Ground-space overlaps and the gap of a 4-state chain with a matrix-product ground state

On an infinite chain with the states |0⟩, |1⟩, |2⟩, |3⟩, Ω has amplitudes ⋯A(s₁)A(s₂)⋯, where
A(0) = [[2,−2], [1,0]]
A(1) = [[1,1], [0,0]]
A(2) = [[1,−2], [−2,3]]
A(3) = [[3,1], [0,3]]
In H = Σhᵢ, each h projects 2 adjacent sites on the kernel of their density matrix in Ω. Bound the bulk gap Δ.

All bounds are rounded outwards (lower ones down, upper ones up). Percentages come from the printed bounds.

The entries of A(s₁)A(s₂) give the 2-site states that occur in Ω:
(1,1): 2|00⟩ + 2|01⟩ + 6|02⟩ + 6|03⟩ + 3|10⟩ + |11⟩ − |12⟩ + 3|13⟩ + |21⟩ + 5|22⟩ + 3|23⟩ + 7|30⟩ + 3|31⟩ + |32⟩ + 9|33⟩
(1,2): −4|00⟩ + 2|01⟩ − 10|02⟩ − 4|03⟩ − 2|10⟩ + |11⟩ + |12⟩ + 4|13⟩ − 2|20⟩ + |21⟩ − 8|22⟩ − 5|23⟩ − 6|30⟩ + 3|31⟩ − 3|32⟩ + 6|33⟩
(2,1): 2|00⟩ + |01⟩ + |02⟩ + 3|03⟩ − |20⟩ − 2|21⟩ − 8|22⟩ − 6|23⟩ + 3|30⟩ − 6|32⟩
(2,2): −2|00⟩ + |01⟩ − 2|02⟩ + |03⟩ + 4|20⟩ − 2|21⟩ + 13|22⟩ + 7|23⟩ + 9|32⟩ + 9|33⟩
They span 4 of 16 dimensions. Products of length 1 span all 2×2 matrices and 2 sites have exactly 4 zero-energy states. So on any longer stretch those differ only by their end indices, and Ω is the infinite chain's only one.

Lower bounds. Let εₘ be the least nonzero level of m consecutive terms with open ends. Terms more than 1 apart commute, so their products are ≥ 0, and ‖h‖ ≤ 1. Squaring the block and adding its translates, as Knabe did, then gives Δ ≥ (mεₘ − 1)/(m − 1), which no length below makes positive. A semidefinite program also finds a γ for which H² − γH splits into positive m-term pieces and positive distant products, so Δ ≥ γ.
m | largest matrix | εₘ ≥ | unknowns in the program | γ | seconds
2 | 64 | 0.3601 | 78 | fails (≈ −0.062) | 0.05
3 | 256 | 0.1814 | 1830 | 0.00247 | 5
4 | 1024 | 0.1129 | – | not run | 1

The transfer map E(X) = ΣA(s)XA(s)ᵀ is [[15,−2,−2,10], [0,12,2,−3], [0,2,12,−3], [5,−6,−6,18]] on X₁₁,X₁₂,X₂₁,X₂₂. From (x − 10)(x − 26)(x² − 21x + 100) = 0 its top eigenvalue is λ = 26, with left eigenvector L = [[15,−19], [−19,33]] and right R = [[4,−1], [−1,4]]. The next in modulus is 13.7, so the correlation length is 1.56.

Inner products of n-site ground states are entries of Eⁿ:
E²: [[275,−118,−118,342], [−15,166,66,−96], [−15,66,166,−96], [165,−202,−202,410]]
E³: [[5835,−4254,−4254,9614], [−705,2730,1730,−2574], [−705,1730,2730,−2574], [4525,−5618,−5618,10242]]
They fix δ = ‖G_XY G_YZ − G_XYZ‖, where G projects on the zero-energy states of adjacent stretches X, Y, Z. Following Fannes, Nachtergaele and Werner, cover the chain by blocks XY of m terms, s = |X| = |Z| sites apart. Each is at least εₘ(1 − G), and those projectors add up to an operator with gap at least 1 − 2δ. Averaging over the s placements gives Δ ≥ (s/m)εₘ(1 − 2δ):
2+1+2 sites: δ ≤ 0.775, no bound
2+2+2 sites: δ ≤ 0.606, no bound
3+2+3 sites: δ ≤ 0.59, no bound
Longer blocks need no diagonalization, as H_XYZ ≥ (H_XY + H_YZ)/2 has at least (1 − δ)/2 times the gap of its parts. On 2+3+2 sites δ ≤ 0.447, so ε₆ ≥ 0.0312. Then 4+3+4 sites have δ ≤ 0.335, so Δ ≥ (4/6)·0.0312·0.33 ≥ 0.00686.
Nachtergaele's martingale method instead sorts an excitation by the leftmost site Z at which it leaves the ground space. If YZ has n sites and m terms, X is infinite and δ√n < 1, then Δ ≥ εₘ(1 − δ√n)²/m:
∞+2+1 sites: δ ≤ 0.416, δ√3 ≤ 0.721, Δ ≥ 0.3601·0.279²/2 ≥ 0.0140
∞+3+1 sites: δ ≤ 0.277, δ√4 ≤ 0.554, Δ ≥ 0.1814·0.446²/3 ≥ 0.0120
∞+4+1 sites: δ ≤ 0.178, δ√5 ≤ 0.399, Δ ≥ 0.1129·0.601²/4 ≥ 0.0101

One site has density matrix [[352,−57,923,562], [−57,90,−102,9], [923,−102,3954,2395], [562,9,2395,1584]]/5980. A single mode Σₓe^(ikx)(Oₓ − ⟨O⟩)Ω is orthogonal to Ω, so Δ is at most its energy f/S, where f and S are the Fourier sums over all x of ⟨O₀†HOₓ⟩ and of the connected Cₓ = ⟨O₀†Oₓ⟩. Cₓ and S come from unrounded values. The 9 best distinct bounds from the |s⟩⟨t|, with k the best multiple of π/2 or π/3 for each O:
O | ⟨O⟩ | C₀, C₁, C₂ | f | k | S | Δ ≤
|0⟩⟨0| | 88/1495 | 0.0554, −0.000378, −0.0000788 | 0.06877 − 0.02984 cos k | 0 | 0.05451 | 0.715
|0⟩⟨2| | 71/460 | 0.637, 0.000579, 0.00220 | 0.754 − 0.245 cos k | 0 | 0.649 | 0.785
|0⟩⟨3| | 0.0940 | 0.256, 0.0109, 0.00425 | 0.309 − 0.0759 cos k | 0 | 0.292 | 0.799
|1⟩⟨1| | 9/598 | 0.0148, 0.000352, 0.000219 | 0.02027 − 0.005637 cos k | 0 | 0.01651 | 0.887
|2⟩⟨0| | 71/460 | 0.0350, 0.000579, 0.00220 | 0.04308 − 0.01602 cos k | 0 | 0.04690 | 0.577
|2⟩⟨1| | −51/2990 | 0.0148, −0.000291, 0.0000935 | 0.01622 − 0.007575 cos k | 0 | 0.01479 | 0.585
|2⟩⟨2| | 0.661 | 0.224, 0.0191, 0.0102 | 0.342 − 0.0530 cos k | 0 | 0.306 | 0.945
|3⟩⟨0| | 0.0940 | 0.0500, 0.0109, 0.00425 | 0.06045 − 0.006175 cos k | 0 | 0.08571 | 0.634
|3⟩⟨1| | 9/5980 | 0.0150, 0.00608, 0.00275 | 0.0140 + 0.00110 cos k | 0 | 0.0377 | 0.401
Optimizing a plane wave of one tensor that replaces the A's on 1, 2, 3, 4 sites (12, 48, 192, 768 parameters, 4 s) gives Δ ≤ 0.132, 0.126, 0.123, 0.121 at k = 0.

So 0.0140 ≤ Δ ≤ 0.121, a width of 88% of the upper bound. Overlapping blocks reach 5.7% of the upper bound, and the martingale method 12%.